Lattice gas on a chain with the infinite-range repulsion 64(1/2)ʳ, altered at short range

Each site of an infinite chain holds at most one classical particle, and every pair at distance r costs V(r) = 64(1/2)ʳ, except that V(2) = 8. Bound the least energy per site, E₀, over all configurations of density θ = 3/10, 4/11, 2/5 or 1/2.

Bounds, including those on the terms of a sum, are rounded outwards (lower ones down, upper ones up). Gaps come from the printed bounds.

Number the particles along the chain. The distance from one to its k-th successor is an integer with mean k/θ. If a potential U is convex, Jensen's inequality says that it costs least when that distance takes only the two nearest integers. Summing over k gives Hubbard's lower bound.

Here V = 32, 8, 8, 4, 2, 1, … is not convex, as its second difference is −4 at r = 3. The greatest convex U below V differs from it in U(3) = 6.

Another bound treats distances below R exactly, by a linear program over the frequencies of R-site windows. The positive tail can be dropped, or kept as a convex potential by extending it linearly inwards. For R = 3 the extension is 16 and 12 at r = 1 and 2, which leaves 16 and −4 for the windows. Hubbard's bound on the convex part is then added to theirs.

At θ = 3/10, k = 1 to 3 cost at least (2U(3) + U(4))/3 ≥ 5.33333, (U(6) + 2U(7))/3 ≥ 0.66666 and U(10) = 0.0625 per particle. Each further 3 in k adds 10 to the distances, and all those terms add at least 0.00722. The sum, times θ, gives E₀ ≥ 1.8209. The most even pattern, 1001001000 repeated, has E ≤ 2.2210. Domains that repeat 1010000 on 7/20 and 1010001010000 on 13/20 of the chain do better, with E ≤ 1.8312. So Hubbard's bound leaves a gap of 0.56% of that energy. The table gives the lower bounds from windows, with their gaps.

R | tail dropped | tail kept
3 | 0 (100%) | 1.0209 (44%)
6 | 1.6000 (13%) | 1.8209 (0.56%)
8 | 1.8000 (1.7%) | 1.8209 (0.56%)
10 | 1.8250 (0.34%) | 1.8302 (0.055%)

So 1.8302 ≤ E₀ ≤ 1.8312.

At θ = 4/11, k = 1 to 4 cost at least (U(2) + 3U(3))/4 = 6.5, (U(5) + U(6))/2 = 1.5, (3U(8) + U(9))/4 ≥ 0.2187 and U(11) ≥ 0.0312 per particle. Each further 4 in k adds 11 to the distances, and all those terms add at least 0.0057. The sum, times θ, gives E₀ ≥ 3.0020. The most even pattern, 10100100100 repeated, has E ≤ 3.5476. Domains that repeat 10101000101000 on 7/11 and 10101000 on 4/11 of the chain do better, with E ≤ 3.0989. So Hubbard's bound leaves a gap of 3.1%.

R | tail dropped | tail kept
3 | 0.7272 (77%) | 2.4566 (21%)
6 | 2.7272 (12%) | 3.0929 (0.19%)
8 | 3.0000 (3.2%) | 3.0929 (0.19%)
10 | 3.0795 (0.63%) | 3.0958 (0.10%)

So 3.0958 ≤ E₀ ≤ 3.0989.

At θ = 2/5, k = 1 to 2 cost at least (U(2) + U(3))/2 = 7 and U(5) = 2 per particle. Each further 2 in k adds 5 to the distances, and all those terms add at least 0.4516. The sum, times θ, gives E₀ ≥ 3.7806. The most even pattern, 10100 repeated, has E ≤ 4.1807. Repeating 1010101000 does better, with E ≤ 4.0063. So Hubbard's bound leaves a gap of 5.6%.

R | tail dropped | tail kept
3 | 1.6000 (60%) | 3.3806 (16%)
6 | 3.6000 (10%) | 3.9806 (0.64%)
8 | 3.9000 (2.7%) | 4.0056 (0.017%)
10 | 3.9750 (0.78%) | 4.0056 (0.017%)

So 4.0056 ≤ E₀ ≤ 4.0063.

At θ = 1/2, k = 1 costs at least U(2) = 8 per particle. Each further step in k adds 2 to the distances, and all those terms add at least 5.3333. The sum, times θ, gives E₀ ≥ 6.6666. Particles at ⌊k/θ⌋ repeat 10 and have just these distances, at all of which U = V, so they are a ground state, and the same series, rounded up, gives E₀ ≤ 6.6667.

The linear programs took 0.4 s.